Lowest level of a hexomino with free and repulsive walls

· · A · ·
B C D E F

In the union of these 6 unit squares, a particle has the energy ∫|∇ψ|² + ∮αψ², so that ∂ψ/∂n + αψ = 0 on the boundary. Here α = 5 along the bottom of BCDEF; and α = 0 (free, or Neumann) on every other wall. Bound the lowest eigenvalue λ, in the continuum. How does λ respond to a change of one wall?

Bounds are rounded outwards (lower ones down, upper ones up). Gaps come from the printed bounds.

A constant ψ gives λ ≤ (5×5)/6 = 25/6. Along a straight run of squares, the energy per unit probability is at least the lowest level of an interval with the same length and end coefficients.

direction | runs | length | α at the ends | level ≥
along x | A | 1 | 0, 0 | 0
along x | BCDEF | 5 | 0, 0 | 0
along y | AD | 2 | 0, 5 | 0.510
along y | B, C, E, F | 1 | 0, 5 | 1.726

No square's two runs are cheaper than A's, so slicing gives λ ≥ 0.51.

From above, try a piecewise bilinear ψ with these corner values:

 ·  · 19 19  ·  ·
 3  4 11 11  4  3
 1  1  2  2  1  1

Summed over A to F, ∫|∇ψ|² = (384 + 40 + 348 + 486 + 348 + 40)/6 = 823/3 and ∫ψ² = (8292 + 202 + 894 + 1764 + 894 + 202)/36 = 3062/9. The integral of ψ² is 32/3 where α = 5. So λ ≤ 2949/3062 ≤ 0.9631.

Hersch's method gives each shared edge its own number p, and adds p∫ψ² over that edge to the energy on one side and −p∫ψ² on the other, which changes nothing in total. Each square then separates into intervals with these Robin coefficients at their ends (α at walls), and λ is at least the lowest square's level. The table gives each interval's two coefficients and its ground state, with rounded constants and coordinates measured within the square, and adds up the exact levels, each rounded down.

square | x ends: ground state | y ends: ground state | level ≥
A | (0, 0): 1 | (1.12, 0): cos(0.896(1−y)) | 0.802
B | (0, −0.71): cosh(0.956x) | (5, 0): cos(1.31(1−y)) | −0.915 + 1.726 = 0.811
C | (0.71, −0.91): cosh(0.950x + 0.97) | (5, 0): cos(1.31(1−y)) | −0.903 + 1.726 = 0.823
D | (0.91, 0.91): cos(1.25x − 0.63) | (5, −1.12): sinh(0.878y + 0.18) | 1.574 − 0.771 = 0.803
E | (−0.91, 0.71): cosh(0.950(1−x) + 0.97) | (5, 0): cos(1.31(1−y)) | −0.903 + 1.726 = 0.823
F | (−0.71, 0): cosh(0.956(1−x)) | (5, 0): cos(1.31(1−y)) | −0.915 + 1.726 = 0.811

Hence λ ≥ 0.802, set by A. Subdividing tightens this. Each row below uses the optimal p on its grid for the lower bound, and Rayleigh–Ritz with piecewise biquadratic functions for the upper one. Graded parts grow as 1:3:5:… from both ends.

parts per side | numbers p | functions | lower | upper | gap/upper | time
1 | 5 | 39 | 0.805 | 0.840 | 4.2% | 9 ms
2 equal | 34 | 125 | 0.810 | 0.833 | 2.8% | 20 ms
4 graded | 164 | 441 | 0.8224 | 0.8283 | 0.71% | 30 ms
8 graded | 712 | 1649 | 0.8259 | 0.8276 | 0.21% | 80 ms
16 graded | 2960 | 6369 | 0.82698 | 0.82739 | 0.050% | 0.3 s

With a single wall changed, the same two methods give these enclosures of λ, for six of the eight walls.

wall | α | lower | upper
top of EF | 0 → ∞ | 1.080 | 1.115
top of BC | 0 → ∞ | 1.080 | 1.115
right of F | 0 → ∞ | 0.8355 | 0.8364
top of A | 0 → ∞ | 1.812 | 1.813
left of A | 0 → ∞ | 1.945 | 1.956
left of B | 0 → ∞ | 0.8355 | 0.8364